An interlayer exciton

The carriers' planes are d = 0.5 apart, so v = 1/√(r² + 0.25). In excitonic units the relative motion in the continuum plane has H = −½∇² + V, with V = −v. Enclose E, the third level with angular momentum m = 0.

Bounds are rounded outwards (lower ones down, upper ones up), and coefficients so as to lower each tangent and raise the parabola. Gaps and percentages come from the printed numbers.

Near 0, v ≈ 2 − 4r², and far out v ≈ 1/r − 0.125/r³. Since V ≥ −1/r, the Coulomb level with two nodes, n = 5/2, gives E ≥ −1²/(2·2.5²) = −2/25. V is convex in 1/r, so it lies above its tangent at r = 6.4, −0.001 − 0.991/r. Hence E ≥ −0.001 − 0.991²/(2·2.5²) ≥ −0.0796. V is concave in r², so it lies below the parabola −0.05998 + 0.00003199r² that touches at r = 25. Its frequency is ω = √0.00006398, so E ≤ −0.05998 + 5ω ≤ −0.01998.

Some values, each from the unrounded v:
r | r·v | V | tangent | parabola
0.4 | 0.625 | −1.56 | −2.48 | −0.0600
1 | 0.894 | −0.894 | −0.992 | −0.0599
3 | 0.986 | −0.329 | −0.331 | −0.0597
6 | 0.997 | −0.166 | −0.166 | −0.0588
9 | 0.998 | −0.111 | −0.111 | −0.0574
10 | 0.999 | −0.0999 | −0.100 | −0.0568
20 | 1.00 | −0.0500 | −0.0506 | −0.0472
30 | 1.00 | −0.0333 | −0.0340 | −0.0312
60 | 1.00 | −0.0167 | −0.0175 | 0.0552

Temple's E ≥ ⟨H⟩ − variance/(ρ − ⟨H⟩) needs a floor ρ under all but three levels of m = 0. The tangent at r = 12, with n = 7/2, gives −0.00015 − 0.9975²/(2·3.5²) ≥ −0.04077. That is used as ρ.

Lehmann's and Ritz's bounds from (1 + αr)exp(−αr), with a geometric sequence of α chosen afresh in each row. The moments (uncertified) are Ritz's, and the variance is that of the mixture with the highest Temple bound. Gaps are relative to the binding at the best upper bound.
functions | first α | ratio | ⟨r⟩ | ⟨v⟩ | variance | lower | upper | gap/binding | seconds, given the α
3 | 0.2 | 2 | 13.8 | 0.100 | 8.4e-5 | −0.0651 | −0.0607 | 0.071 | 0.03
4 | 0.2 | 2 | 13.7 | 0.103 | 6.2e-5 | −0.0640 | −0.0608 | 0.052 | 0.04
5 | 0.3 | 1.3 | 12.3 | 0.114 | 3.9e-5 | −0.0635 | −0.0616 | 0.031 | 0.05
7 | 0.2 | 1.5 | 12.2 | 0.115 | 1.4e-5 | −0.06220 | −0.06164 | 0.0091 | 0.06
10 | 0.3 | 1.3 | 12.3 | 0.114 | 1.3e-7 | −0.0616955 | −0.0616907 | 7.8e-5 | 0.08
14 | 0.2 | 1.3 | 12.3 | 0.114 | 1.3e-8 | −0.06169168 | −0.06169114 | 8.8e-6 | 0.1
19 | 0.1 | 1.3 | 12.3 | 0.114 | 3.1e-11 | −0.0616911894 | −0.0616911879 | 2.4e-8 | 0.1

So −0.0616911894 ≤ E ≤ −0.0616911879. Half of the variance comes from r < 1.4 with three functions, and from r < 20 with 19. Relative to the binding energy, the earlier lower bounds fall short of the best upper one by 30% (Coulomb) and 29% (tangent).

Some low levels:
m, level | tangent | parabola | lower | upper
0, 1 | −0.935 | −0.421 | −0.655479 | −0.655476
1, 1 | −0.2127 | −0.123 | −0.200438 | −0.200437
0, 2 | −0.2127 | −0.0553 | −0.145876 | −0.145875
2, 1 | −0.0796 | −0.0553 | −0.079011 | −0.079010
1, 2 | −0.0796 | −0.0311 | −0.075356 | −0.075355
0, 3 | −0.0796 | −0.01998 | −0.061692 | −0.061691
So 2p lies at least 0.0545 below 2s, with which 1/r makes it degenerate. The first two s levels' upper bounds give binding energies in the ratio 4.5, against 9 for 1/r.